Raising a lower bound with T1 and T2 operators, a few at a time: 4 electrons in 5 orbitals of VO₃⁻ with its V–O4 bond stretched to 2.85 Å

VO₃⁻, trigonal planar at the metal, with its V–O4 bond stretched from 1.64 to 2.85 Å. It lies in the yz plane. We keep 4 electrons in 5 localized RHF/def2-SVP orbitals, and freeze the other 44. Filled in the mean field: 1 = px(O2), 2 = dxz(V). Empty: 3 = px(O4), 4 = s(V), 5 = dxy(V).

Let a_p and b_p remove an up and a down electron from orbital p, and E_pq = a_p†a_q + b_p†b_q. Then H = Σ h_pq E_pq + ½ Σ (pq|rs) (E_pq E_rs − δ_qr E_ps) is defined by these rounded integrals, with h_pq = h_qp and (pq|rs) = (qp|rs) = (rs|pq). Any others are set to zero. That can drop small repulsion integrals, apart from their mean field, which we add to h. With that and the rounding, this H is only a model of the active space. Energies are in millihartree.
h11 = −1392, h22 = −1346, h33 = −694, h44 = −898, h55 = −1280, h12 = −87, h13 = 85, h15 = 56, h23 = −228, h25 = −7, h35 = 33
(11|11) = 599, (11|22) = 303, (11|33) = 183, (11|44) = 257, (11|55) = 366, (22|22) = 587, (22|33) = 290, (22|44) = 338, (22|55) = 539, (33|33) = 640, (33|44) = 206, (33|55) = 227, (44|44) = 270, (44|55) = 339, (55|55) = 597
(12|12) = 8, (13|13) = 21, (14|14) = 9, (15|15) = 66, (23|23) = 94, (24|24) = 14, (25|25) = 20, (34|34) = 2, (35|35) = 6, (45|45) = 7
(11|12) = 37, (11|13) = −68, (11|15) = 95, (11|23) = 48, (11|25) = 8, (11|35) = −27, (22|12) = 4, (22|13) = −3, (22|15) = −78, (22|23) = 124, (33|12) = −24, (33|13) = 65, (33|15) = −18, (33|23) = −121, (44|12) = 4, (44|13) = −7, (44|15) = −29, (44|23) = 53, (55|12) = 13, (55|13) = −23, (55|15) = −67, (55|23) = 128
(12|13) = −8, (12|15) = 9, (12|23) = 10, (12|25) = −5, (12|35) = −4, (13|15) = −20, (13|23) = −25, (13|25) = −3, (13|35) = 4, (14|24) = −3, (14|45) = −2, (15|23) = −25, (15|25) = 3, (15|35) = −10, (24|34) = 3, (25|35) = 6

E₀ is the lowest energy of this finite-basis H for N↑ = 2 up and N↓ = 2 down electrons. Write u_p = a_p†a_p and d_p = b_p†b_p for the occupations. ⟨H⟩ is linear in the moments, the expectation values of normal-ordered products, which make up the reduced density matrices (RDMs). As H is real, we can take the state to be real, so that a product and its adjoint have the same moment. We also average every state over exchanging up and down, so that ⟨d1⟩ = ⟨u1⟩ and so on. Minimizing ⟨H⟩ over all values of the moments that meet a chosen set of necessary conditions is a semidefinite program, and gives a lower bound (the variational 2-RDM method, or bootstrap).

The N-representability conditions that we impose are:
- Sum rules: ⟨(N↑ − 2)X⟩ = ⟨(N↓ − 2)X⟩ = 0, where X is 1, a_p†a_q or b_p†b_q.
- The square O†O has ⟨O†O⟩ ≥ 0 for every real combination O of the operators in a chosen basis, so that their moment matrix ⟨A†B⟩ is positive semidefinite. It has a block for each way of changing N↑ and N↓, up to exchanging them: a†a (with b†b and 1), a†b, aa, ba, a†a†, a†b†, a and a†. Complete blocks give the P (pair), Q (hole pair) and G (particle–hole) conditions.

For a cubic operator O, the three-body terms cancel in the anticommutator {O†, O} = O†O + OO†, which we take as its square. So ⟨{O†, O}⟩ ≥ 0 is one more condition on the same moments (Erdahl). Cubic operators in the basis get blocks of their own, with entries ⟨{A†, B}⟩. The blocks are a†aa (with b†ba) and b†aa, which if complete give the T2 condition, and aaa and baa, which give T1.

This H is small enough to diagonalize, so we do that first. To make a trial state, we take the main kets of the exact lowest state, and optimize and round their amplitudes. This trial state, which we don't normalize, gives an upper bound. In its kets, pq creates the singlet pair a_p†b_q† + a_q†b_p†, and pp creates a_p†b_p†.
ψ = 200|11 22⟩ − 104|11 23⟩ − 82|11 33⟩ + 42|15 23⟩ − 32|15 22⟩ + 31|13 22⟩ − 29|12 33⟩ + 21|15 33⟩ − 21|22 55⟩ + 17|23 55⟩ − 13|11 35⟩ + 13|13 25⟩ − 13|22 33⟩ + 13|33 55⟩ + 7|11 25⟩ + 7|22 35⟩ − 5|11 44⟩ − 5|11 55⟩ + 5|12 55⟩ + 3|25 33⟩ − 2|12 44⟩ − 2|22 44⟩
Its energy is U ≈ −3167.482, and its correlation energy, counted from its first ket, is 73. The orbitals hold 1.82, 1.44, 0.60, 0.00 and 0.14 electrons. By the gap we mean U minus the lower bound, and by a gain or loss a rise or fall of the lower bound. We also use E₀ to judge our progress and decide when to stop.

We start with every linear and quadratic operator in the basis. The bound is then −3173.88.

At each step we look for single operators or small groups that would rule out the current minimizer, and shortlist them, mainly by cheap estimates that use ψ. We try each candidate by solving again, and keep the one that raises the bound most per operator. Those that we show or work through are picked afterwards: the winner, and a sample that favours large gains and violations. Choices are made before rounding, and ties or very near ties are broken arbitrarily. Gains, losses and computed bounds follow from the rounded gaps, so a very small gain or loss shows as zero. Moments, matrix entries, weights and other diagnostics are each rounded from unrounded values, so they can disagree in the last digits, or show as zero when small. Numbers are computed in floating point unless they are called proved. Proved bounds are rounded outwards, and the windows between them come from the printed numbers, as do percentages. By the minimizer we mean the optimal moments, taken near their analytic centre if they aren't unique.

The dual solution is a certificate: it writes ⟨H⟩ as the bound plus nonnegative terms, such as weighted squares. A term's slack is its value in ψ, so the slacks add up to the gap and show where the bound, or ψ, falls short. In a tight certificate, an operator's square can therefore have a large weight only if the operator nearly annihilates ψ. A certificate's split into squares isn't unique, so squares that we quote in different places can come from different splits.

Step 1. The gap is 6.40. We try 12 candidates, and show 6.
Slack in each block or other part of the certificate, leaving out any that rounds to zero: a†a 4.7, a†b 0.3, ba 0.7, a†b† 0.7.
Terms with most slack, taking at most one from each block: the square of u2 + d2 + 0.93 u5 − 1.28 + … with weight 65 has 3.2.
(a) The minimizer has ⟨u1d3⟩ = 0.228 (0.254 in ψ) and ⟨u1u3⟩ = 0.230 (0.252 in ψ). For A = b3a3a1 and B = b3a2a1,
⟨{A†, A}⟩ = 1 − ⟨u1⟩ − 2⟨u3⟩ + ⟨u1u3⟩ + ⟨u1d3⟩ + ⟨u3d3⟩ = 0.087
⟨{A†, B}⟩ = −⟨a2†a3⟩ + ⟨u1a2†a3⟩ + ⟨d3a2†a3⟩ = 0.136, ⟨{B†, B}⟩ = 1 − ⟨u1⟩ − ⟨u2⟩ − ⟨u3⟩ + ⟨u1u2⟩ + ⟨u1d3⟩ + ⟨u2d3⟩ = 0.161
So O = A − 0.8B has ⟨{O†, O}⟩ = −0.028, against 0.0023 in ψ.
Adding b3a2a1 and b3a3a1 gains 0.51, though neither helps alone.
(b) The minimizer has ⟨u5⟩ = 0.081 (0.070 in ψ) and ⟨u2d5⟩ = 0.026 (0.035 in ψ). For A = b2a5a2, B = b2a5a3 and C = b3a5a2,
⟨{A†, A}⟩ = 1 − 2⟨u2⟩ − ⟨u5⟩ + ⟨u2u5⟩ + ⟨u2d2⟩ + ⟨u2d5⟩ = 0.080
⟨{A†, B}⟩ = −⟨a2†a3⟩ + ⟨d2a2†a3⟩ + ⟨u5a2†a3⟩ = −0.126, ⟨{B†, B}⟩ = 1 − ⟨u2⟩ − ⟨u3⟩ − ⟨u5⟩ + ⟨u2d3⟩ + ⟨u2d5⟩ + ⟨u3u5⟩ = 0.15
⟨{A†, C}⟩ = −⟨a2†a3⟩ + ⟨d2a2†a3⟩ + ⟨d5a2†a3⟩ = −0.132, ⟨{B†, C}⟩ = ⟨a2†b3†b2a3⟩ = 0.15, ⟨{C†, C}⟩ = 1 − ⟨u2⟩ − ⟨u3⟩ − ⟨u5⟩ + ⟨u2u5⟩ + ⟨u2d3⟩ + ⟨u3d5⟩ = 0.18
So O = A + 0.4B + 0.3C has ⟨{O†, O}⟩ = −0.024, against 0.0070 in ψ.
Adding b2a5a2, b3a5a2 and b2a5a3 gains 1.89, though none of them helps alone.
(c) The minimizer has ⟨u3d5⟩ = 0.057 (0.037 in ψ) and ⟨u3⟩ = 0.291 (0.300 in ψ). For A = b3†a5a2, B = b3†a5a3 and C = b2†a5a2,
⟨{A†, A}⟩ = ⟨u3⟩ + ⟨u2u5⟩ − ⟨u2d3⟩ − ⟨u3d5⟩ = 0.086
⟨{A†, B}⟩ = ⟨u5a2†a3⟩ − ⟨d3a2†a3⟩ = −0.136, ⟨{B†, B}⟩ = ⟨u3⟩ + ⟨u3u5⟩ − ⟨u3d3⟩ − ⟨u3d5⟩ = 0.16
⟨{A†, C}⟩ = ⟨a2†a3⟩ − ⟨d2a2†a3⟩ − ⟨d5a2†a3⟩ = 0.132, ⟨{B†, C}⟩ = −⟨a2†b3†b2a3⟩ = −0.15, ⟨{C†, C}⟩ = ⟨u2⟩ + ⟨u2u5⟩ − ⟨u2d2⟩ − ⟨u2d5⟩ = 0.18
So O = A + 0.6B − 0.2C has ⟨{O†, O}⟩ = −0.029, against 0.0035 in ψ.
Adding b2†a5a2, b3†a5a2 and b3†a5a3 gains 2.44, though none of them helps alone.
Gains from other candidates: b2†a2a1, b2†a3a1 and b3†a3a1 → 1.83; b3†a5a2 and b3†a5a3 → 0.58; b3a2a1, b2a3a1 and b3a3a1 → 1.55.
We keep b2†a5a2, b3†a5a2 and b3†a5a3. To see why b3†a5a2 and b2†a5a2 go together, note that (b3†a5a2)†|11 33⟩ = (b2†a5a2)†|11 23⟩. These kets have amplitudes −82 and −104 in ψ, so they cancel in the adjoint of b3†a5a2 − 0.79 b2†a5a2. Its square averages to 0.020 in ψ, against 0.12 for b3†a5a2 alone. The new certificate has b2†a5a2 in the square of b3†a5a2 + 0.48 b3†a5a3 − 0.33 b2†a5a2, with weight 168, and its cross terms with b2†a5a2 supply 110 of the coefficient 496 of ⟨d2a2†a3⟩ in ⟨H⟩.

Step 2. The gap is 3.96. We try 31 candidates, and show 10.
Slack by part: a†a 1.80, a†b 0.43, aa 0.08, ba 0.52, a†b† 0.24, b†aa 0.89.
Terms with most slack: the square of b3†a5a2 + 0.48 b3†a5a3 − 0.33 b2†a5a2 with weight 168 has 0.9; the square of a1†a5 + b1†b5 − 0.55 u2 − 0.55 d2 + … with weight 88 has 0.6.
(a) The minimizer has ⟨u5⟩ = 0.078 (0.070 in ψ). For A = b5a5a1 and B = b5a5a2,
⟨{A†, A}⟩ = 1 − ⟨u1⟩ − 2⟨u5⟩ + ⟨u1u5⟩ + ⟨u1d5⟩ + ⟨u5d5⟩ = 0.0199
⟨{A†, B}⟩ = −⟨a1†a2⟩ + ⟨u5a1†a2⟩ + ⟨d5a1†a2⟩ = −0.0691, ⟨{B†, B}⟩ = 1 − ⟨u2⟩ − 2⟨u5⟩ + ⟨u2u5⟩ + ⟨u2d5⟩ + ⟨u5d5⟩ = 0.213
So O = A + 0.3B has ⟨{O†, O}⟩ = −0.0024, against 0.0010 in ψ.
Adding b5a5a1 and b5a5a2 gains 0.05, though neither helps alone.
(b) The minimizer has ⟨u4d4⟩ = 0.0026 (0.0004 in ψ) and ⟨u1u4⟩ = 0.0018 (0.0004 in ψ). For A = b4†b1a4,
⟨{A†, A}⟩ = ⟨u4⟩ − ⟨u1u4⟩ + ⟨u1d4⟩ − ⟨u4d4⟩ = −0.00065
So O = A has ⟨{O†, O}⟩ = −0.00065, against 0 in ψ.
Adding b4†b1a4 gains 0.01.
(c) The minimizer has ⟨u3d5⟩ = 0.047 (0.037 in ψ) and ⟨u3⟩ = 0.290 (0.300 in ψ). For A = b3†a5a2, B = b1†a5a1 and C = b2†a5a2,
⟨{A†, A}⟩ = ⟨u3⟩ + ⟨u2u5⟩ − ⟨u2d3⟩ − ⟨u3d5⟩ = 0.105
⟨{A†, B}⟩ = −⟨a1†b2†b1a3⟩ = 0.0037, ⟨{B†, B}⟩ = ⟨u1⟩ + ⟨u1u5⟩ − ⟨u1d1⟩ − ⟨u1d5⟩ = 0.024
⟨{A†, C}⟩ = ⟨a2†a3⟩ − ⟨d2a2†a3⟩ − ⟨d5a2†a3⟩ = 0.1351, ⟨{B†, C}⟩ = −⟨a1†b2†b1a2⟩ = −0.023, ⟨{C†, C}⟩ = ⟨u2⟩ + ⟨u2u5⟩ − ⟨u2d2⟩ − ⟨u2d5⟩ = 0.186
So O = A − 0.8B − 0.8C has ⟨{O†, O}⟩ = −0.012, against 0.0022 in ψ.
Adding b1†a5a1 gains 0.41.
Gains from other candidates: b1†a2a1 → 0.35; b1†a3a2 → 0.04; b1†a5a2 → 0.90; b1†a5a2, b3†a2a1 and b3†a3a1 → 1.24; b1†a5a3 → 0.19; b3†a3a1 → 0.04; b3†a5a1 → 0.02.
We keep b1†a5a2, which takes two electrons from dxz(V) and dxy(V) and puts one into px(O2). The new certificate has b1†a5a2 in the square of b3†a5a2 + 0.44 b3†a5a3 − 0.36 b2†a5a2 + 0.14 b1†a5a2, with weight 184, and its cross terms with b1†a5a2 supply 53 of the coefficient 340 of ⟨a1†a3⟩ in ⟨H⟩.

Step 3. The gap is 3.06. We try 29 candidates, and show 8.
(a) The minimizer has ⟨u5⟩ = 0.078 (0.070 in ψ). For A = b5a5a1 and B = b5a5a2,
⟨{A†, A}⟩ = 1 − ⟨u1⟩ − 2⟨u5⟩ + ⟨u1u5⟩ + ⟨u1d5⟩ + ⟨u5d5⟩ = 0.0198
⟨{A†, B}⟩ = −⟨a1†a2⟩ + ⟨u5a1†a2⟩ + ⟨d5a1†a2⟩ = −0.0684, ⟨{B†, B}⟩ = 1 − ⟨u2⟩ − 2⟨u5⟩ + ⟨u2u5⟩ + ⟨u2d5⟩ + ⟨u5d5⟩ = 0.214
So O = A + 0.3B has ⟨{O†, O}⟩ = −0.0020, against 0.0010 in ψ.
Adding b5a5a1 and b5a5a2 gains 0.03, though neither helps alone.
(b) The minimizer has ⟨u3⟩ = 0.283 (0.300 in ψ) and ⟨u1u3⟩ = 0.235 (0.252 in ψ). For A = b2†a3a1, B = b3†a5a2, C = b3†a5a3 and D = b3†a2a1,
⟨{A†, A}⟩ = ⟨u2⟩ + ⟨u1u3⟩ − ⟨u1d2⟩ − ⟨u2d3⟩ = 0.0971
⟨{A†, B}⟩ = 0, ⟨{B†, B}⟩ = ⟨u3⟩ + ⟨u2u5⟩ − ⟨u2d3⟩ − ⟨u3d5⟩ = 0.1093
⟨{A†, C}⟩ = ⟨a1†b3†b2a5⟩ = 0.0011, ⟨{B†, C}⟩ = ⟨u5a2†a3⟩ − ⟨d3a2†a3⟩ = −0.1290, ⟨{C†, C}⟩ = ⟨u3⟩ + ⟨u3u5⟩ − ⟨u3d3⟩ − ⟨u3d5⟩ = 0.1542
⟨{A†, D}⟩ = −⟨a2†b2†b3a3⟩ = 0.2220, ⟨{B†, D}⟩ = −⟨u2a1†a5⟩ + ⟨d3a1†a5⟩ = 0.0507, ⟨{C†, D}⟩ = ⟨a1†a2†a5a3⟩ = −0.0491, ⟨{D†, D}⟩ = ⟨u3⟩ + ⟨u1u2⟩ − ⟨u1d3⟩ − ⟨u2d3⟩ = 0.534
So O = A + B + 0.7C − 0.45D has ⟨{O†, O}⟩ = −0.0035, against 0.0091 in ψ.
Adding b2†a3a1 and b3†a2a1 gains 0.53, and separately they gain 0.04 and 0.00.
Gains from other candidates: b2†a2a1 → 0.02; b2†a5a1 → 0.06; b3†a2a1 and b3†a3a1 → 0.34; b3†a5a1 → 0.01; b4†a4a2 → 0.00; b5†a5a2 → 0.01.
We keep b2†a3a1 and b3†a2a1. Note that b2†a3a1|11 33⟩ = −b3†a2a1|11 22⟩. These kets have amplitudes −82 and 200 in ψ, so they cancel in b2†a3a1 − 0.41 b3†a2a1. Its square averages to 0.013 in ψ, against 0.11 for b2†a3a1 alone. The new certificate has b3†a2a1 in the square of b3†a5a2 + 0.4 b2†a3a1 − 0.39 b2†a5a2 − 0.17 b3†a2a1 + …, with weight 168, and its cross terms with b3†a2a1 supply −58 of the coefficient −72 of ⟨d3a1†a5⟩ in ⟨H⟩.

Step 4. The gap is 2.531. We try 26 candidates, and show 9.
Slack by part: a†a 1.12, a†b 0.46, aa 0.05, ba 0.53, a†b† 0.16, b†aa 0.21.
Terms with most slack: the square of a1†a5 + b1†b5 + 0.89 u1 + 0.89 d1 + … with weight 29 has 0.5; the square of a5†b5 + 0.9 a1†b1 − 0.89 a1†b5 + 0.61 a1†b2 + … with weight 31 has 0.35.
(a) The minimizer has ⟨u3⟩ = 0.288 (0.300 in ψ) and ⟨u3d5⟩ = 0.041 (0.037 in ψ). For A = b3†a5a3, B = b3†a5a2 and C = b2†a5a3,
⟨{A†, A}⟩ = ⟨u3⟩ + ⟨u3u5⟩ − ⟨u3d3⟩ − ⟨u3d5⟩ = 0.1570
⟨{A†, B}⟩ = ⟨u5a2†a3⟩ − ⟨d3a2†a3⟩ = −0.1335, ⟨{B†, B}⟩ = ⟨u3⟩ + ⟨u2u5⟩ − ⟨u2d3⟩ − ⟨u3d5⟩ = 0.1143
⟨{A†, C}⟩ = ⟨a2†a3⟩ − ⟨d3a2†a3⟩ − ⟨d5a2†a3⟩ = −0.2741, ⟨{B†, C}⟩ = −⟨a2†b2†b3a3⟩ = 0.2196, ⟨{C†, C}⟩ = ⟨u2⟩ − ⟨u2d3⟩ − ⟨u2d5⟩ + ⟨u3u5⟩ = 0.531
So O = A + 0.8B + 0.2C has ⟨{O†, O}⟩ = −0.0016, against 0.0019 in ψ.
Adding b2†a5a3 gains 0.190.
(b) The minimizer has ⟨u3⟩ = 0.288 (0.300 in ψ) and ⟨u3d5⟩ = 0.041 (0.037 in ψ). For A = b3†a5a1, B = b2†a3a1 and C = b3†a5a3,
⟨{A†, A}⟩ = ⟨u3⟩ + ⟨u1u5⟩ − ⟨u1d3⟩ − ⟨u3d5⟩ = 0.0104
⟨{A†, B}⟩ = −⟨a2†b5†b3a3⟩ = 0.0207, ⟨{B†, B}⟩ = ⟨u2⟩ + ⟨u1u3⟩ − ⟨u1d2⟩ − ⟨u2d3⟩ = 0.106
⟨{A†, C}⟩ = ⟨u5a1†a3⟩ − ⟨d3a1†a3⟩ = 0.0377, ⟨{B†, C}⟩ = ⟨a1†b3†b2a5⟩ = 0.003, ⟨{C†, C}⟩ = ⟨u3⟩ + ⟨u3u5⟩ − ⟨u3d3⟩ − ⟨u3d5⟩ = 0.157
So O = A − 0.2B − 0.2C has ⟨{O†, O}⟩ = −0.0022, against 0.0013 in ψ.
Adding b3†a5a1 gains 0.090.
(c) The minimizer has ⟨u5⟩ = 0.077 (0.070 in ψ). For A = b5a5a1 and B = b5a5a2,
⟨{A†, A}⟩ = 1 − ⟨u1⟩ − 2⟨u5⟩ + ⟨u1u5⟩ + ⟨u1d5⟩ + ⟨u5d5⟩ = 0.0202
⟨{A†, B}⟩ = −⟨a1†a2⟩ + ⟨u5a1†a2⟩ + ⟨d5a1†a2⟩ = −0.0705, ⟨{B†, B}⟩ = 1 − ⟨u2⟩ − 2⟨u5⟩ + ⟨u2u5⟩ + ⟨u2d5⟩ + ⟨u5d5⟩ = 0.222
So O = A + 0.3B has ⟨{O†, O}⟩ = −0.0021, against 0.0010 in ψ.
Adding b5a5a1 and b5a5a2 gains 0.042, though neither helps alone.
Gains from other candidates: b1†a5a1 → 0.096; b2†a2a1 → 0.078; b2†a5a1 → 0.020; b2†a3a2 → 0.023; b3†a3a1 → 0.062; b5†a3a1 → 0.030.
We keep b2†a5a3, which takes two electrons from px(O4) and dxy(V) and puts one into dxz(V). The new certificate has b2†a5a3 in the square of b3†a5a2 + 0.55 b2†a3a1 − 0.47 b2†a5a2 + 0.11 b2†a5a3 + …, with weight 142, and its cross terms with b2†a5a3 supply −18 of the coefficient −88 of ⟨u3a1†a5⟩ in ⟨H⟩.

Step 5. The gap is 2.341. We try 27 candidates.
The off-diagonal moments that lower the minimizer's energy most, relative to ψ, are ⟨u1a2†a3⟩ = −0.155 (−0.148 in ψ; coefficient 224 in ⟨H⟩), ⟨d2a1†a5⟩ = −0.091 (−0.096 in ψ; coefficient −312 in ⟨H⟩), ⟨a2†b3†b2a3⟩ = 0.158 (0.164 in ψ; coefficient 188 in ⟨H⟩) and ⟨d1a1†a5⟩ = −0.1913 (−0.1885 in ψ; coefficient 380 in ⟨H⟩).
As a check, we then solve for each operator not yet in block b†aa, with these gains: b1†a2a1 → 0.001; b1†a3a1 → 0.074; b1†a4a1 → 0.000; b1†a5a1 → 0.103; b1†a3a2 → 0.084; b1†a4a2 → 0.000; b1†a4a3 → 0.000; b1†a5a3 → 0.161; b1†a5a4 → 0.000; b2†a2a1 → 0.046; b2†a4a1 → 0.000; b2†a5a1 → 0.016; b2†a3a2 → 0.001; b2†a4a2 → 0.000; b2†a4a3 → 0.000; b2†a5a4 → 0.000; b3†a3a1 → 0.040; b3†a4a1 → 0.000; b3†a5a1 → 0.071; b3†a3a2 → 0.053; b3†a4a2 → 0.000; b3†a4a3 → 0.000; b3†a5a4 → 0.000; b4†a2a1 → 0.000; b4†a3a1 → 0.000; b4†a4a1 → 0.001; b4†a5a1 → 0.000; b4†a3a2 → 0.000; b4†a4a2 → 0.015; b4†a5a2 → 0.000; b4†a4a3 → 0.000; b4†a5a3 → 0.000; b4†a5a4 → 0.020; b5†a2a1 → 0.000; b5†a3a1 → 0.070; b5†a4a1 → 0.000; b5†a5a1 → 0.001; b5†a3a2 → 0.095; b5†a4a2 → 0.000; b5†a5a2 → 0.041; b5†a4a3 → 0.000; b5†a5a3 → 0.116; b5†a5a4 → 0.000.
The best of these is also the best of our candidates. We keep b1†a5a3, which takes two electrons from px(O4) and dxy(V) and puts one into px(O2).

In tables, O combines the new operators, and perhaps some already in the basis, so that its square has a negative average at the minimizer.

Step 6. The gap is 2.180. We try 28 candidates, and show 10.
add | O | ⟨{O†, O}⟩ | in ψ | gain
b1†a5a1 | b1†a5a1 + 0.3 b1†a5a2 + 0.2 b2†a3a1 | −0.0027 | 0.0021 | 0.075
b1†a3a2 | b1†a3a2 − 0.5 b3†a5a3 − 0.28 b2†a5a3 | −0.0037 | 0.0028 | 0.093
b2†a5a1 | b2†a5a1 − 0.3 b2†a5a2 + 0.3 b2†a5a3 + 0.2 b1†a5a2 − 0.1 b1†a5a3 | −0.0033 | 0.0017 | 0.046
b3†a3a1 | b3†a5a3 + 0.9 b2†a3a1 + 0.6 b3†a3a1 + 0.5 b2†a5a3 − 0.2 b1†a5a3 | −0.0030 | 0.0033 | 0.018
b3†a5a1 | b3†a5a1 − 0.5 b3†a5a3 − 0.2 b2†a5a2 − 0.1 b2†a3a1 | −0.0036 | 0.0014 | 0.100
b3†a3a2 | b3†a3a2 − 0.7 b3†a5a3 − 0.3 b2†a5a3 + 0.1 b3†a2a1 | −0.0067 | 0.0057 | 0.051
b5†a5a1, b5†a5a2 | b5†a5a1 + 0.9 b2†a5a2 + 0.8 b3†a5a3 − 0.7 b5†a5a2 − 0.5 b1†a5a2 − 0.3 b2†a3a1 | −0.013 | 0.0070 | 0.094
b5†a3a2 | b2†a3a1 − 0.8 b3†a5a3 − 0.5 b2†a5a2 + 0.5 b5†a3a2 − 0.4 b3†a2a1 + 0.2 b1†a5a2 | −0.0040 | 0.0091 | 0.102
b5†a5a3 | b3†a5a3 + 0.4 b3†a5a2 + 0.26 b2†a5a3 + 0.2 b2†a5a2 − 0.2 b5†a5a3 − 0.12 b1†a5a3 | −0.00036 | 0.00071 | 0.023
b5a5a1, b5a5a2 | b5a5a1 + 0.3 b5a5a2 | −0.0018 | 0.0010 | 0.025
We keep b5†a3a2, which takes two electrons from dxz(V) and px(O4) and puts one into dxy(V). The new certificate has b5†a3a2 in the square of b3†a5a2 + 0.71 b2†a3a1 − 0.56 b2†a5a2 + 0.2 b2†a5a3 + 0.16 b5†a3a2 + …, with weight 109, and its cross terms with b5†a3a2 supply 7.1 of the coefficient 40 of ⟨a2†b2†b5a5⟩ in ⟨H⟩.

Step 7. The gap is 2.078. We try 25 candidates, and show 8.
add | O | ⟨{O†, O}⟩ | in ψ | gain
b1†a3a1 | b1†a3a1 − 0.9 b5†a3a2 − 0.3 b1†a5a2 + 0.3 b1†a5a3 + 0.16 b3†a2a1 | −0.0058 | 0.0034 | 0.084
b2†a2a1, b5†a5a1, b5†a5a2 | b5†a5a1 − 0.6 b2†a2a1 + 0.3 b3†a2a1 − 0.2 b5†a5a2 + 0.1 b2†a5a2 | −0.0068 | 0.0034 | 0.244
b3†a3a1 | b3†a5a3 + 0.7 b3†a3a1 + 0.66 b2†a3a1 + 0.46 b2†a5a3 + 0.2 b3†a2a1 − 0.18 b1†a5a3 | −0.0027 | 0.0031 | 0.010
b3†a5a1 | b3†a5a1 − 0.3 b3†a5a3 + 0.3 b5†a3a2 − 0.1 b3†a2a1 | −0.0043 | 0.0018 | 0.120
b3†a3a2 | b3†a3a2 − 0.8 b3†a5a3 + 0.4 b5†a3a2 − 0.3 b2†a5a3 | −0.0073 | 0.011 | 0.098
b5†a3a1 | b5†a3a2 − 0.3 b5†a3a1 − 0.1 b3†a5a3 | −0.0022 | 0.0015 | 0.057
b5†a5a1 | b3†a5a3 − 0.9 b5†a5a1 + 0.45 b2†a5a3 − 0.3 b5†a3a2 − 0.2 b1†a5a3 + 0.2 b2†a3a1 | −0.0018 | 0.0064 | 0.010
b2a3a1, b5a5a1, b5a5a2 | b5a5a1 + 0.3 b5a5a2 − 0.1 b2a3a1 | −0.0046 | 0.0014 | 0.151
We keep b3†a5a1, which takes two electrons from px(O2) and dxy(V) and puts one into px(O4). Note that (b3†a5a1)†|12 33⟩ = (b3†a5a3)†|11 23⟩. These kets have amplitudes −29 and −104 in ψ, so they cancel in the adjoint of b3†a5a1 − 0.28 b3†a5a3. Its square averages to 0.0036 in ψ, against 0.014 for b3†a5a1 alone. The new certificate has b3†a5a1 in the square of b3†a5a1 + 0.24 b5†a3a2 − 0.18 b3†a5a3 + 0.08 b2†a5a3 + …, with weight 52, and its cross terms with b3†a5a1 supply −19 of the coefficient −52 of ⟨u5a1†a3⟩ in ⟨H⟩.

Step 8. The gap is 1.958. We try 24 candidates, and show 8.
add | O | ⟨{O†, O}⟩ | in ψ | gain
b2†a2a1 | b3†a5a1 − 0.4 b2†a2a1 + 0.4 b5†a3a2 + 0.3 b2†a3a1 − 0.3 b3†a5a3 | −0.0023 | 0.0014 | 0.029
b2†a2a1, b5†a5a1, b5†a5a2 | b5†a5a1 − 0.6 b2†a2a1 + 0.3 b3†a2a1 − 0.3 b5†a5a2 + 0.2 b3†a5a2 | −0.0069 | 0.0034 | 0.289
b2†a5a1 | b2†a5a1 − 0.9 b3†a5a1 + 0.1 b1†a5a2 | −0.0066 | 0.0032 | 0.215
b2†a5a1, b5†a2a1, b5†a5a2 | b2†a5a1 − 0.7 b3†a5a1 + 0.5 b5†a5a2 + 0.3 b1†a5a2 − 0.1 b5†a2a1 | −0.011 | 0.0063 | 0.407
b3†a3a1 | b2†a3a1 − 0.9 b3†a5a2 − 0.76 b3†a5a3 + 0.75 b3†a3a1 + 0.4 b5†a3a2 − 0.04 b1†a5a3 | −0.0015 | 0.0019 | 0.011
b3†a3a2 | b3†a3a2 − 0.5 b3†a5a3 + 0.4 b5†a3a2 + 0.3 b2†a3a1 − 0.3 b2†a5a2 | −0.010 | 0.0063 | 0.203
b5†a2a1 | b3†a5a1 + 0.4 b5†a3a2 − 0.3 b3†a5a3 − 0.1 b3†a2a1 + 0.05 b5†a2a1 | −0.0014 | 0.0022 | 0.064
b5a5a1, b5a5a2 | b5a5a1 + 0.3 b5a5a2 | −0.0027 | 0.0010 | 0.058
We keep b2†a5a1, which takes two electrons from px(O2) and dxy(V) and puts one into dxz(V).

Step 9. The gap is 1.743. We try 24 candidates, and show 7.
Terms with most slack: the square of a1†a5 + b1†b5 − 0.58 u2 + 0.62 + … with weight 93 has 0.32; the square of a1†b5 − 0.53 a1†b1 − 0.34 a5†b5 − 0.27 a1†b2 + … with weight 73 has 0.17; the square of b4a4 + 0.45 b3a3 + 0.17 b2a2 − 0.07 b3a2 + … with weight 109 has 0.16.
add | O | ⟨{O†, O}⟩ | in ψ | gain
b1†a2a1 | b3†a5a1 + 0.15 b1†a2a1 + 0.13 b2†a5a3 − 0.1 b2†a3a1 + 0.1 b5†a3a2 − 0.04 b1†a5a3 | −0.00071 | 0.00037 | 0.067
b1†a5a1 | b1†a5a1 + 0.6 b3†a5a1 + 0.2 b1†a5a2 + 0.2 b2†a5a2 | −0.0061 | 0.0015 | 0.288
b1†a3a2 | b1†a3a2 − 0.6 b3†a5a3 − 0.3 b2†a5a3 + 0.06 b1†a5a2 | −0.0016 | 0.0019 | 0.060
b2†a2a1, b5†a5a1, b5†a5a2 | b5†a5a1 − 0.8 b2†a2a1 + 0.4 b3†a2a1 − 0.3 b5†a5a2 | −0.010 | 0.0038 | 0.427
b3†a3a2 | b3†a3a2 − 0.5 b3†a5a3 − 0.4 b2†a5a2 + 0.15 b3†a2a1 | −0.0048 | 0.0052 | 0.261
b5†a3a1, b5†a5a1, b5†a5a2 | b5†a3a2 + 0.8 b5†a5a1 − 0.7 b2†a5a1 − 0.4 b5†a3a1 − 0.1 b5†a5a2 | −0.0068 | 0.0056 | 0.268
b5a5a1, b5a5a2 | b5a5a1 + 0.3 b5a5a2 | −0.0018 | 0.0010 | 0.026
We keep b1†a5a1, which takes two electrons from px(O2) and dxy(V) and puts one into px(O2). Note that (b1†a5a1)†|13 22⟩ = (b1†a5a2)†|11 23⟩. These kets have amplitudes 31 and −104 in ψ, so they cancel in the adjoint of b1†a5a1 + 0.3 b1†a5a2. Its square averages to 0.0030 in ψ, against 0.026 for b1†a5a1 alone. The new certificate has b1†a5a1 in the square of b1†a5a1 + 0.66 b3†a5a1 + 0.36 b2†a3a1 + 0.33 b1†a5a2 + …, with weight 52.

Step 10. The gap is 1.455. We try 21 candidates, and show 11.
(a) The minimizer has ⟨u1u3⟩ = 0.247 (0.252 in ψ) and ⟨a2†a3⟩ = −0.1538 (−0.1504 in ψ; coefficient −912 in ⟨H⟩). For A = b2†a3a1, B = b3†a3a1 and C = b5†a3a2,
⟨{A†, A}⟩ = ⟨u2⟩ + ⟨u1u3⟩ − ⟨u1d2⟩ − ⟨u2d3⟩ = 0.1054
⟨{A†, B}⟩ = ⟨a2†a3⟩ − ⟨d1a2†a3⟩ − ⟨d3a2†a3⟩ = −0.1345, ⟨{B†, B}⟩ = ⟨u3⟩ + ⟨u1u3⟩ − ⟨u1d3⟩ − ⟨u3d3⟩ = 0.1755
⟨{A†, C}⟩ = −⟨a1†b5†b2a2⟩ = −0.0001, ⟨{B†, C}⟩ = −⟨a1†b5†b3a2⟩ = −0.0123, ⟨{C†, C}⟩ = ⟨u5⟩ + ⟨u2u3⟩ − ⟨u2d5⟩ − ⟨u3d5⟩ = 0.025
So O = A + 0.8B + 0.4C has ⟨{O†, O}⟩ = −0.0014, against 0.0022 in ψ.
Adding b3†a3a1 gains 0.133.
(b) The minimizer has ⟨u3⟩ = 0.293 (0.300 in ψ) and ⟨a2†b3†b5a3⟩ = 0.026 (0.034 in ψ; coefficient 0 in ⟨H⟩). For A = b3†a3a2, B = b3†a5a3, C = b2†a5a2 and D = b3†a2a1,
⟨{A†, A}⟩ = ⟨u3⟩ + ⟨u2u3⟩ − ⟨u2d3⟩ − ⟨u3d3⟩ = 0.0158
⟨{A†, B}⟩ = −⟨u3a2†a5⟩ + ⟨d3a2†a5⟩ = 0.0342, ⟨{B†, B}⟩ = ⟨u3⟩ + ⟨u3u5⟩ − ⟨u3d3⟩ − ⟨u3d5⟩ = 0.164
⟨{A†, C}⟩ = −⟨a2†b3†b5a3⟩ = −0.0265, ⟨{B†, C}⟩ = −⟨a2†b3†b2a3⟩ = −0.1617, ⟨{C†, C}⟩ = ⟨u2⟩ + ⟨u2u5⟩ − ⟨u2d2⟩ − ⟨u2d5⟩ = 0.188
⟨{A†, D}⟩ = −⟨u2a1†a3⟩ + ⟨d3a1†a3⟩ = −0.0686, ⟨{B†, D}⟩ = ⟨a1†a2†a5a3⟩ = −0.040, ⟨{C†, D}⟩ = ⟨a1†b2†b3a5⟩ = 0.078, ⟨{D†, D}⟩ = ⟨u3⟩ + ⟨u1u2⟩ − ⟨u1d3⟩ − ⟨u2d3⟩ = 0.51
So O = A − 0.5B − 0.4C + 0.15D has ⟨{O†, O}⟩ = −0.0033, against 0.0052 in ψ.
Adding b3†a3a2 gains 0.167.
Gains from other candidates: b1†a2a1 → 0.057; b1†a3a1 → 0.032; b2†a2a1 → 0.144; b2†a2a1, b3†a3a1 and b5†a5a1 → 0.391; b4†a5a4 → 0.029; b5†a3a1 → 0.011; b5†a5a1 → 0.057; b5†a5a1 and b5†a5a2 → 0.175; b5†a5a2 → 0.029.
We keep b3†a3a2, which takes two electrons from dxz(V) and px(O4) and puts one into px(O4).

Steps 11 to 22, showing only what we keep:
step | gap | add | O | ⟨{O†, O}⟩ | in ψ | gain
11 | 1.288 | b5†a2a1 | b3†a5a1 + 0.7 b3†a3a2 − 0.4 b3†a5a3 + 0.4 b5†a3a2 + 0.06 b5†a2a1 − 0.03 b1†a5a3 | −0.0013 | 0.0025 | 0.124
12 | 1.164 | b1†a3a2 | b1†a3a2 + 0.1 b1†a5a2 − 0.07 b1†a5a3 + 0.06 b3†a2a1 | −0.0012 | 0.0010 | 0.104
13 | 1.060 | b3†a3a1 | b2†a3a1 + 0.8 b3†a3a1 + 0.4 b3†a5a1 + 0.37 b5†a3a2 − 0.05 b1†a5a3 | −0.0025 | 0.0027 | 0.086
14 | 0.974 | b2†a2a1, b5†a5a1 | b2†a2a1 − b5†a5a1 − 0.4 b2†a3a1 − 0.3 b3†a2a1 + 0.12 b5†a2a1 | −0.0053 | 0.0028 | 0.220
15 | 0.754 | b1†a3a1 | b1†a3a1 + 0.9 b2†a3a1 + 0.5 b3†a3a1 − 0.5 b5†a3a2 + 0.22 b1†a5a3 − 0.2 b1†a5a2 | −0.0038 | 0.0035 | 0.105
16 | 0.649 | b1†a2a1 | b1†a2a1 + 0.3 b2†a2a1 + 0.24 b1†a5a2 − 0.2 b5†a3a2 − 0.16 b5†a2a1 | −0.0019 | 0.0017 | 0.093
17 | 0.556 | b5†a5a3 | b5†a5a3 − 0.7 b1†a3a1 + 0.7 b3†a3a2 − 0.5 b5†a5a1 + 0.2 b5†a3a2 + 0.04 b5†a2a1 | −0.0011 | 0.00079 | 0.046
18 | 0.510 | b4†a4a1 | (no short one found with round coefficients and a sizeable violation) | – | – | 0.017
19 | 0.493 | b5†a3a1 | (no short one found with round coefficients and a sizeable violation) | – | – | 0.015
20 | 0.478 | b5†a5a2 | b5†a5a2 − 0.93 b1†a2a1 + 0.7 b3†a3a2 − 0.44 b3†a5a2 − 0.28 b3†a5a3 − 0.25 b5†a5a1 | −0.00013 | 0.00011 | 0.012
21 | 0.466 | b4†a4a2 | b4†a4a2 | −0.00014 | 0 | 0.010
22 | 0.456 | b2†a3a2 | (no short one found with round coefficients and a sizeable violation) | – | – | 0.008

Step 23. The gap is 0.448. We try 8 candidates, and show 6.
Slack by part: a†a 0.088, a†b 0.017, aa 0.028, ba 0.177, a†b† 0.064, b†aa 0.074.
Gains from some candidates: b1†a4a1, b1†a5a4, b2†a4a3, b3†a4a2 and b5†a4a1 → 0.027; b1†a5a4, b2†a4a3, b3†a4a2 and b5†a4a1 → 0.021; b1†a5a4, b2†a4a3, b3†a4a2, b5†a4a1 and b5†a4a2 → 0.026; b2†a4a3, b2†a5a4, b3†a4a3, b5†a4a1 and b5†a5a4 → 0.027; b4†a4a3 → 0.003; b1a4a1, b5a4a1, b1a4a2, b5a4a3 and b5a5a4 → 0.002.
A larger group can help where its members can't. So when progress is slow, we may also add many of a block's operators at once, and repeatedly drop those that the certificate needs least. Of the groups along the way that are small enough for one step (never over 14) and keep over 15% of the gain that the pruning starts with, we take the one that gains most per operator. Blocks that are hardly violated or lack fewer than four operators are left out. A dash means that the operators added gain too little to be worth pruning, or that pruning left no such group. In block a†aa the pruning starts from only 64 of the missing operators.
block | lowest eigenvalue if complete | missing operators | gain from all | group left by pruning | its gain | per operator
a†aa | −0.0043 | 175 | 0.305 | – | – | –
b†aa | −0.0027 | 24 | 0.166 | b1†a4a1, b1†a5a4, b2†a4a3, b3†a4a2, b4†a2a1, b4†a3a1, b4†a3a2, b4†a5a2, b4†a5a3, b5†a4a1, b5†a4a2 | 0.127 | 0.012
baa | −0.0024 | 50 | 0.152 | b1a4a1, b2a4a1, b3a4a1, b5a4a2, b1a4a3, b5a4a3, b1a5a4, b3a5a4, b5a5a4 | 0.100 | 0.011
We keep b1†a4a1, b1†a5a4, b2†a4a3, b3†a4a2, b4†a2a1, b4†a3a1, b4†a3a2, b4†a5a2, b4†a5a3, b5†a4a1 and b5†a4a2.

With 37 operators added, the bound is −3167.803 and the gap is 0.321. We stop here, because little is left to gain in this way.

Gains from completing one block: a†aa → 0.178; b†aa → 0.039; aaa → 0.000; baa → 0.041.
Completing every cubic block would leave a gap of 0.143.

Call an orbital full if it holds over 1.5 electrons in ψ, empty if under 0.5, and otherwise half-full. This is what the bound loses when a whole class of operators is taken out of the basis, leaving aside the constant and any linear operators:
takes electrons from | puts them into | operators | loss
full, half-full | full | 2 | 0.098
empty, full | full | 2 | 0.098
half-full, half-full | full | 1 | 0.048
empty, half-full | full | 2 | 0.279
empty, empty | full | 1 | 0.120
full, half-full | half-full | 4 | 1.111
empty, full | half-full | 2 | 0.122
half-full, half-full | half-full | 2 | 0.031
empty, half-full | half-full | 6 | 1.266
full, half-full | empty | 4 | 0.121
empty, full | empty | 3 | 0.171
half-full, half-full | empty | 2 | 0.074
empty, half-full | empty | 6 | 0.136

The sum-of-squares certificate for the conditions that we chose, rounded to rational numbers and verified in exact arithmetic, proves E₀ ≥ −3167.803. These are some of its main squares:
weight | operator | slack
162 | b3†a5a2 − 0.42 b2†a5a2 + 0.41 b3†a5a3 + 0.26 b5†a5a3 + … | 0.005
109 | b3†a5a1 − 0.39 b2†a5a1 − 0.27 b5†a3a2 − 0.27 b3†a3a2 + … | 0.004
96 | b1†a2a1 + 0.34 b2†a2a1 + 0.31 b1†a5a2 − 0.27 b5†a3a2 + … | 0.013
76 | b2†a3a1 + 0.65 b3†a3a1 + 0.62 b1†a3a2 − 0.4 b5†a5a2 + … | 0.006
61 | b1†a3a1 − 0.45 b5†a3a2 + 0.45 b1†a3a2 − 0.34 b3†a3a1 + … | 0.006
35 | b1†a5a1 + 0.59 b1†a5a2 − 0.52 b5†a5a1 − 0.52 b5†a3a2 + … | 0.006
Note that b2†a3a1|11 33⟩ = −b3†a3a1|11 23⟩. These kets have amplitudes −82 and −104 in ψ, so they cancel in b2†a3a1 + 0.79 b3†a3a1. Its square averages to 0.0069 in ψ, against 0.11 for b2†a3a1 alone.

With the trial state, we have proved −3167.803 ≤ E₀ ≤ −3167.482, a window of 0.321, or 0.44% of ψ's correlation energy. Our earlier diagonalization gave E₀ ≈ −3167.592, so the lower bound is off by 0.211 and the upper by 0.110.